Anticommuting sets for six Pauli strings on three qubits

Each site has a spin ½ with Pauli matrices X, Y, Z, and a string is a product of these. Enclose the lowest eigenvalue E₀ of
  (a) H = Y₂ − 2X₃ − 2X₁Z₃ + 3Z₂X₃ + 3X₂Z₃ − 2X₂Y₃
  (b) H = −2Y₂ + 2X₃ + X₁Z₃ − Z₂X₃ − 2X₂Z₃ + X₂Y₃
  (c) H = −3Y₂ + 3X₃ − X₁Z₃ + 3Z₂X₃ − X₂Z₃ + 3X₂Y₃

Bounds are rounded outwards (lower ones down, upper ones up). Percentages come from the rounded numbers as printed.

(a) Giving each term its own lowest eigenvalue, E₀ ≥ −13. These terms anticommute:
  Y₂ with Z₂X₃, X₂Z₃, X₂Y₃
  X₃ with X₁Z₃, X₂Z₃, X₂Y₃
  X₁Z₃ with Z₂X₃, X₂Y₃
  X₂Z₃ with X₂Y₃
A sum Σ aP of mutually anticommuting strings squares to Σ a², so it is at least −√(Σ a²). Splitting the terms into such groups,
  −2X₃ + 3X₂Z₃ − 2X₂Y₃ ≥ −√(4 + 9 + 4) = −√17
  3Z₂X₃ − 2X₁Z₃ ≥ −√(9 + 4) = −√13
  Y₂ ≥ −1
and E₀ ≥ −1 − √13 − √17 ≥ −8.7287.

Putting a = ⟨P⟩ gives Σ⟨P⟩² ≤ 1 on any such set. These inequalities can be added with weights, even where the sets overlap. The weighted sets
  1 × {Y₂, Z₂X₃}
  6 × {X₁Z₃, Z₂X₃}
  2 × {Y₂, X₂Z₃, X₂Y₃}
  6 × {X₃, X₂Z₃, X₂Y₃}
add up to 3⟨Y₂⟩² + 6⟨X₃⟩² + 6⟨X₁Z₃⟩² + 7⟨Z₂X₃⟩² + 8⟨X₂Z₃⟩² + 8⟨X₂Y₃⟩² ≤ 15. By Cauchy–Schwarz, with each squared coupling divided by its coefficient in that sum,
  ⟨H⟩² ≤ 15·(1/3 + 4/6 + 4/6 + 9/7 + 9/8 + 4/8) = 3845/56,
so E₀ ≥ −8.2862.

For an upper bound, take these blocks side by side (unnormalized, with Z = 1 on ↑):
  |↑⟩ − |↓⟩ on site 1, with ⟨X₁⟩ = −1
  (2 + i)|↑↑⟩ + (−4 − 3i)|↑↓⟩ − 5|↓↑⟩ − 7|↓↓⟩ on sites 2 and 3, with ⟨Y₂⟩ = −4/13, ⟨X₃⟩ = 6/13, ⟨Z₃⟩ = −11/26, ⟨X₂Y₃⟩ = 11/26, ⟨X₂Z₃⟩ = −19/26, ⟨Z₂X₃⟩ = −23/26
A term's mean is the product of its parts' means in the blocks. This gives ⟨H⟩ = −4/13 − 2·(6/13) − 2·(−1)·(−11/26) + 3·(−23/26) + 3·(−19/26) − 2·(11/26) = −101/13 ≤ −7.7692.

Hence −8.2862 ≤ E₀ ≤ −7.7692, a gap of 6.7% of the trial energy's depth below the spectrum's mean (at 0). Numerically (uncertified) E₀ ≈ −7.7931, so the lower bound has 95% of the slack. In the numerical ground state the sets have Σ⟨P⟩² ≈ 0.83, 0.97, 0.83, 0.92. Equality in the bound would need, among other things, ⟨X₃⟩ ≈ 0.60, ⟨Y₂⟩ ≈ −0.60 and ⟨X₁Z₃⟩ ≈ 0.60, where that state has 0.43, −0.30 and 0.48.

(b) Term by term, E₀ ≥ −9. Grouping the terms,
  −2Y₂ − Z₂X₃ ≥ −√(4 + 1) = −√5
  2X₃ − 2X₂Z₃ + X₂Y₃ ≥ −√(4 + 4 + 1) = −3
  X₁Z₃ ≥ −1
and E₀ ≥ −4 − √5 ≥ −6.2361.

The weighted sets
  1 × {Y₂, Z₂X₃}
  1 × {Y₂, X₂Z₃, X₂Y₃}
  1 × {X₃, X₁Z₃, X₂Y₃}
  1 × {X₃, X₂Z₃, X₂Y₃}
add up to 2⟨Y₂⟩² + 2⟨X₃⟩² + ⟨X₁Z₃⟩² + ⟨Z₂X₃⟩² + 2⟨X₂Z₃⟩² + 3⟨X₂Y₃⟩² ≤ 4. By Cauchy–Schwarz,
  ⟨H⟩² ≤ 4·(4/2 + 4/2 + 1 + 1 + 4/2 + 1/3) = 100/3,
so E₀ ≥ −10√3/3 ≥ −5.7736.

For an upper bound, take these blocks side by side:
  |↑⟩ − |↓⟩ on site 1, with ⟨X₁⟩ = −1
  (3 − 5i)|↑↑⟩ + (1 + i)|↑↓⟩ + 7|↓↑⟩ + (−5 − i)|↓↓⟩ on sites 2 and 3, with ⟨Y₂⟩ = 26/37, ⟨X₃⟩ = −2/3, ⟨Z₃⟩ = 55/111, ⟨X₂Y₃⟩ = −14/37, ⟨X₂Z₃⟩ = 18/37, ⟨Z₂X₃⟩ = 22/37
This gives ⟨H⟩ = −2·(26/37) + 2·(−2/3) + (−1)·(55/111) − 22/37 − 2·(18/37) − 14/37 = −575/111 ≤ −5.1801.

Hence −5.7736 ≤ E₀ ≤ −5.1801, a gap of 11% of the trial energy's depth below the spectrum's mean (at 0). Numerically E₀ ≈ −5.2121, so the lower bound has 95% of the slack. In the ground state the sets have Σ⟨P⟩² ≈ 0.82, 0.88, 0.83, 0.83. Equality in the bound would need, among other things, ⟨X₂Z₃⟩ ≈ 0.69, ⟨X₁Z₃⟩ ≈ −0.69 and ⟨Z₂X₃⟩ ≈ 0.69, where that state has 0.51, −0.51 and 0.54.

(c) Term by term, E₀ ≥ −14. Grouping the terms,
  −3Y₂ + 3Z₂X₃ ≥ −√(9 + 9) = −3√2
  3X₃ − X₁Z₃ + 3X₂Y₃ ≥ −√(9 + 1 + 9) = −√19
  −X₂Z₃ ≥ −1
and E₀ ≥ −1 − 3√2 − √19 ≥ −9.6016.

The weighted sets
  8 × {Y₂, Z₂X₃}
  1 × {Y₂, X₂Z₃, X₂Y₃}
  5 × {X₃, X₁Z₃, X₂Y₃}
  4 × {X₃, X₂Z₃, X₂Y₃}
add up to 9⟨Y₂⟩² + 9⟨X₃⟩² + 5⟨X₁Z₃⟩² + 8⟨Z₂X₃⟩² + 5⟨X₂Z₃⟩² + 10⟨X₂Y₃⟩² ≤ 18. By Cauchy–Schwarz,
  ⟨H⟩² ≤ 18·(9/9 + 9/9 + 1/5 + 9/8 + 1/5 + 9/10) = 1593/20,
so E₀ ≥ −8.9247.

For an upper bound, take these blocks side by side:
  |↑⟩ − |↓⟩ on site 1, with ⟨X₁⟩ = −1
  6|↑↑⟩ − 7|↑↓⟩ + |↓↑⟩ + (1 − 5i)|↓↓⟩ on sites 2 and 3, with ⟨Y₂⟩ = 5/8, ⟨X₃⟩ = −41/56, ⟨Z₃⟩ = −19/56, ⟨X₂Y₃⟩ = −15/28, ⟨X₂Z₃⟩ = 13/56, ⟨Z₂X₃⟩ = −43/56
This gives ⟨H⟩ = −3·(5/8) + 3·(−41/56) − (−1)·(−19/56) + 3·(−43/56) − 13/56 + 3·(−15/28) = −479/56 ≤ −8.5535.

Hence −8.9247 ≤ E₀ ≤ −8.5535, a gap of 4.3% of the trial energy's depth below the spectrum's mean (at 0). Numerically E₀ ≈ −8.5763, so the lower bound has 94% of the slack. In the ground state the sets have Σ⟨P⟩² ≈ 0.98, 0.74, 0.97, 0.87. Equality in the bound would need, among other things, ⟨X₂Z₃⟩ ≈ 0.40, ⟨Y₂⟩ ≈ 0.67 and ⟨X₂Y₃⟩ ≈ −0.61, where that state has 0.18, 0.61 and −0.59.